How much frustration a ferromagnet on the square-hexagon-dodecagon lattice with the short diagonals of its hexagons survives, J = (−1, −1, J₃, −1)

Spins 1/2 sit on the infinite square-hexagon-dodecagon lattice with the short diagonals of its hexagons. Its 2D cell has twelve sites (A1 to A12), and A12(0,1) is A12 shifted by (0,1) cells. Each cell's 30 bonds form four symmetry classes:
class 1, J₁ = −1: A1–A7, A2–A5, A3–A4, A6–A11, A8–A12, A9–A10 (making dimers)
class 2, J₂ = −1: A1–A12(0,1), A2–A6, A3–A9(1,0), A4–A10(1,0), A5–A11, A7–A8(0,1) (making dimers)
class 3, J₃ > 0: A1–A2, A3–A7, A4–A5, A6–A9, A8–A11, A10–A12 (making dimers)
class 4, J₄ = −1: A1–A3, A1–A5, A2–A4, A2–A7, A3–A5, A4–A7, A6–A8, A6–A10, A8–A10, A9–A11, A9–A12, A11–A12 (short diagonals, making triangles)
H = Σ J Sᵢ·Sⱼ counts each bond once, with ħ = 1. Bound J₃*, the largest J₃ at which the fully polarized state is a ground state.

Bounds are rounded outwards (lower ones down, upper ones up). Gaps and percentages come from the printed bounds.

Let p₁, p₂, p₃, p₄ average the singlet projector Π = 1/4 − S·S by class. A cell's energy exceeds the polarized state's by 6p₁ + 6p₂ − 6J₃p₃ + 12p₄. Three spins obey aΠ₁₂ + bΠ₂₃ ≥ Π₁₃/(1/a + 1/b) for a, b > 0, like conductances in series. The path A1–A7–A2 spans a class-3 bond. Sharing each ferromagnetic coupling among that path's symmetry copies gives 1 to its one class-1 bond and 2 to its one class-4 bond. So J₃* ≥ 1/(1 + 1/2) = 2/3.

To test a magnon, tilt the spins by small angles proportional to u = 0, 1, 0, 1, 0, 1, 1, 1, 0, 1, 0, 0 on A1, A2, A3, A4, A5, A6, A7, A8, A9, A10, A11, A12 in every cell. A bond's Π is then proportional to (Δu)², and by class Σ(Δu)² is 6 × 1² = 6, 0, 6 × 1² = 6 and 0. So J₃* ≤ 6/6 = 1.

Each of these optimized states lies below the polarized one for J₃ over its entry, by interval arithmetic.
state | J₃* ≤
two magnons over 3000 nearby relative positions, with Bloch phases (0°, 0°) per cell | 0.979
three magnons over 9000 nearby relative positions, with Bloch phases (0°, 0°) per cell | 0.971
four magnons over 12000 nearby relative positions, with Bloch phases (0°, 0°) per cell | 0.997
twelve unentangled spins, repeated by (1,0) (0,1), with p₃ = 0.50 | 1.001
one 12-site cluster, repeated by (1,0) (0,1), with p₃ = 0.79 | 0.811
two 12-site clusters joined by four 4-site gates, repeated by (1,0) (1,−2), with p₃ = 0.79 | 0.811

Spread the coefficients of 6p₁ + 6p₂ − 6J₃p₃ + 12p₄ over a cluster to make an operator W, perhaps with added terms whose weights cancel over equivalent places. If W ≥ 0, then summing its symmetry copies shows that no state lies below the polarized one, so J₃* ≥ J₃. Here are six of 50 clusters tried with tuned weights, each the best trade-off of bound and simplicity in its size range, except III, picked as a weaker contrast:
I, A1 with its five neighbours: A1, A7, A2, A3, A5, A12(0,1)
II, a square with four of its six neighbours: A1, A2, A4, A3, A5, A7, A9(1,0), A10(1,0)
III, a square with four of its eight neighbours: A1, A7, A8(0,1), A12(0,1), A2, A3, A10(0,1), A11(0,1)
IV, A1 with its five neighbours and five further sites: A1, A7, A2, A3, A5, A4, A12(0,1), A8(0,1), A10(0,1), A6, A11
V, A1 with its five neighbours and seven further sites: A1, A7, A2, A3, A5, A4, A12(0,1), A8(0,1), A10(0,1), A11(0,1), A9(0,1), A6, A11
VI, a class-2 bond with its eight neighbours and four further sites: A1, A12(0,1), A7, A8(0,1), A2, A10(0,1), A3, A11(0,1), A5, A9(0,1), A4, A6(0,1), A6, A4(−1,1)
The table has the best J₃ at which a search by Newton's method certified each, to 0.001, with the number of free weights in brackets.
cluster | sites | equal weights | tuned weights | added pair terms | added four-site terms | gap relative to 0.811 | seconds
I | 6 | 0.662 | 0.706 (5) | 0.718 (6) | 0.719 (9) | 11% | 0.3
II | 8 | 0.676 | 0.731 (5) | 0.732 (6) | 0.735 (21) | 9.4% | 0.6
III | 8 | 0.666 | none free | none free | none free | 18% | 0.2
IV | 11 | 0.559 | 0.743 (16) | 0.747 (36) | not run | 7.9% | 15
V | 13 | 0.697 | 0.747 (21) | 0.752 (53) | not run | 7.3% | 42
VI | 14 | 0.735 | 0.748 (11) | 0.755 (26) | not run | 6.9% | 13

At J₃ = 0.74, number the sites of VI from 1 to 14 and share out these weights evenly:
Π, class 1, total 6: 2.8 over 1–3, 2–4; 1.9 over 5–9, 6–10; 1.3 over 7–11, 8–12
Π, class 2, total 6: 2.9 over 1–2; 1.8 over 3–4; 1.3 over 5–13, 6–14
Π, class 3, total −4.44: −2.3 over 1–5, 2–6; −1.5 over 3–7, 4–8; −0.64 over 9–11, 10–12
Π, class 4, total 12: 3 over 1–7, 2–8; 2.1 over 1–9, 2–10; 2.8 over 3–5, 4–6; 1 over 3–11, 4–12; 1.5 over 5–11, 6–12; 1.6 over 7–9, 8–10
Interval Cholesky factorization proves W ≥ 0.039 outside the polarized multiplet, where it vanishes, so J₃* ≥ 0.74. The table's 0.748 comes from a separate certificate at that J₃, with the weights tuned to seven decimals.

The best lower bound is the table's entry for VI with added pair terms, whose certificate isn't printed. So 0.755 ≤ J₃* ≤ 0.811. Cluster VI closes 61% of the distance from 2/3 to 0.811. The softest single magnon found would put the threshold at 1.000, which the state of one 12-site cluster proves too high by at least 0.189.